Cutting a C₁₆H₁₂ non-Kekulé diradical with three hexagons into fragments: lower bounds in the Hubbard model

The molecule is C₁₆H₁₂, with the SMILES [CH2]c1cccc2c1c([CH2])cc1ccccc12. Its 16 carbons, numbered in that order, have one π orbital each, and the 18 bonds are 1–2–…–9, 10–11–…–16, 2–7, 6–16, 8–10 and 11–16. The Hamiltonian is H = −t Σ hᵢⱼ + U Σ nᵢ↑nᵢ↓, where hᵢⱼ = Σσ (c†ᵢσ cⱼσ + h.c.) hops along a bond. Here t = 1 and U = 4, so energies are in units of t.

We bound E₀, the lowest energy of this finite lattice model with 16 π electrons, using interacting pieces of at most six atoms.

Bounds are rounded outwards (lower ones down, upper ones up, after a tiny safety margin that can shift even round values), unless marked “about”. Gaps and percentages come from the printed numbers.

From above, the best determinant found, with Sᶻ = 1, gives −8.284 and a matrix-product state of bond dimension 200 gives E₀ ≤ −9.925, with a hopping energy of −16.9. For a lower bound, put xᵢ = nᵢ − 1 and qᵢ = xᵢ²/2. Since Σxᵢ = 0, the on-site terms equal 4Σqᵢ. If H is cut into pieces, E₀ is at least the sum of their lowest eigenvalues, each taken over all electron numbers N and spins S (Anderson's bound).

Start with the stars (an atom and its neighbours). A piece that lies inside a larger one is dropped. Each term is shared equally among those of the 14 pieces that contain it. Like pieces share a row.

piece | how many | N, S | energy ≥
−h₁₂ − (1/2)(h₂₃ + h₂₇) + 4q₁ + (4/3)(q₂ + q₃) + q₇ | 2 | 4, 1 | −1.4254
−(1/2)(h₂₃ + h₃₄) + (4/3)(q₂ + q₃ + q₄) | 4 | 3, 1/2 | −0.7932
−(1/2)(h₂₇ + h₆₇ + h₇₈) + (4/3)(q₂ + q₈) + q₆ + q₇ | 2 | 4, 1 | −1.1152
−(1/2)(h₄₅ + h₅₆) + (4/3)(q₄ + q₅) + q₆ | 4 | 3, 1/2 | −0.8247
−(1/2)(h₅₆ + h₆₇ + h₆,₁₆) + (4/3)q₅ + q₆ + q₇ + q₁₆ | 2 | 4, 1 | −1.1430

So E₀ ≥ −2×1.4254 − 4×0.7932 − 2×1.1152 − 4×0.8247 − 2×1.1430 = −13.8388. The pieces' ground states disagree: ⟨h₂₃⟩ is 0.76 in {1, 2, 3, 7} but 1.22 in {2, 3, 4} (the trial state has 0.89), and ⟨q₇⟩ is 0.056 in {1, 2, 3, 7} but 0.179 in {2, 6, 7, 8} (the trial state has 0.127). Moving a little of a term to the piece where it contributes the higher energy raises the sum.

The next table tunes the shares, then adds a free-electron piece that spans the whole graph (its minimum is −Σ|one-electron levels|), and then lets overlapping pieces trade terms Sᵢ·Sⱼ, xᵢxⱼ and longer hops that cancel in the sum. A linking piece is a bond that those rings miss, with its neighbours if that makes at most six.

pieces | how many | atoms in each | equal | tuned | free piece | trades | gap/hopping energy | seconds
bonds | 18 | 2 | −23.53 | −23.40 | −17.59 | −17.59 | 45% | 0.8
stars | 14 | 3–4 | −13.84 | −12.00 | −12.00 | −11.90 | 12% | 1.8
connected triples | 26 | 3 | −15.49 | −14.16 | −13.78 | −13.72 | 22% | 4.5
hexagons with linking pieces | 5 | 4–6 | −12.89 | −12.20 | −12.10 | −11.94 | 12% | 5.8
connected sets of four | 43 | 4 | −15.48 | −11.73 | −11.73 | −11.37 | 8.6% | 26
bonds with all their neighbours | 16 | 4–6 | −13.56 | −11.37 | −11.37 | −10.97 | 6.2% | 22

For the bonds with all their neighbours, the three steps remove 60%, 0% and 11% of the equal shares' gap. The stars end above the hexagons with linking pieces, although the latter have up to six atoms. Without the free piece, the tuned bonds do worse than simply dropping U, which gives about −21.03.

Here is a whole certificate on the stars, with the shares from the column “tuned” rounded. A piece's slack is its mean in the trial state less its bound.

piece | copies | N, S | energy ≥ | slack
−h₁₂ − 0.7h₂₃ − 0.6h₂₇ + 4q₁ + 4.1q₂ + 0.3q₃ − 0.1q₇ | 1 | 4, 1 | −1.445 | 0.136
−0.3h₂₃ − 0.4h₃₄ − 0.1q₂ + 2.9q₃ + 0.3q₄ | 1 | 2, 0 or 4, 0 | −0.494 | 0.124
−0.4(h₂₇ + h₇₈) − 0.5h₆₇ + 4.1q₇ | 1 | tie, 2 to 6 electrons | −0.801 | 0.211
−0.6(h₃₄ + h₄₅) + 0.8q₃ + 3.3q₄ + 0.4q₅ | 1 | 3, 1/2 | −0.909 | 0.141
−0.4h₄₅ − 0.3h₅₆ + 0.4q₄ + 2.9q₅ − 0.1q₆ | 1 | 2, 0 or 4, 0 | −0.480 | 0.123
−0.7h₅₆ − 0.5(h₆₇ + h₆,₁₆) + 0.7q₅ + 4.1q₆ + 0.2q₇ − 0.1q₁₆ | 1 | 3, 1/2 or 5, 1/2 | −1.115 | 0.232
−0.5(h₆,₁₆ + h₁₁,₁₆) − 0.7h₁₅,₁₆ + 0.7q₁₅ + 4.3q₁₆ | 1 | tie, 3 to 5 electrons | −1.093 | 0.233
−0.6h₇₈ − h₈₉ − 0.8h₈,₁₀ − 0.2q₇ + 4(q₈ + q₉) + q₁₀ | 1 | 3, 1/2 or 5, 1/2 | −1.517 | 0.150
−0.2(h₈,₁₀ + h₁₀,₁₁) + 1.6q₁₀ | 1 | tie, 2 to 4 electrons | −0.293 | 0.089
−0.8h₁₀,₁₁ − 0.7h₁₁,₁₂ − 0.5h₁₁,₁₆ + 1.4q₁₀ + 4.1q₁₁ + 0.4q₁₂ − 0.1q₁₆ | 1 | 3, 1/2 or 5, 1/2 | −1.337 | 0.261
−0.3h₁₁,₁₂ − 0.4h₁₂,₁₃ − 0.1q₁₁ + 2.6q₁₂ + 0.4q₁₃ | 1 | 2, 0 or 4, 0 | −0.509 | 0.104
−0.6h₁₂,₁₃ − 0.5h₁₃,₁₄ + q₁₂ + 3.8q₁₃ − 0.2q₁₄ | 1 | 2, 0 or 4, 0 | −0.777 | 0.124
−0.5h₁₃,₁₄ − 0.6h₁₄,₁₅ − 0.2q₁₃ + 3.7q₁₄ + 0.8q₁₅ | 1 | 2, 0 or 4, 0 | −0.814 | 0.138
−0.4h₁₄,₁₅ − 0.3h₁₅,₁₆ + 0.5q₁₄ + 2.5q₁₅ − 0.1q₁₆ | 1 | 2, 0 or 4, 0 | −0.505 | 0.097

So E₀ ≥ −1.445 − 0.494 − 0.801 − 0.909 − 0.480 − 1.115 − 1.093 − 1.517 − 0.293 − 1.337 − 0.509 − 0.777 − 0.814 − 0.505 = −12.089. The slacks add up to 2.163, which is this certificate's gap up to rounding, and 12% of that lies in the piece on {10, 11, 12, 16}. The best entry in the table of all the cuts gives −10.97 ≤ E₀ ≤ −9.925.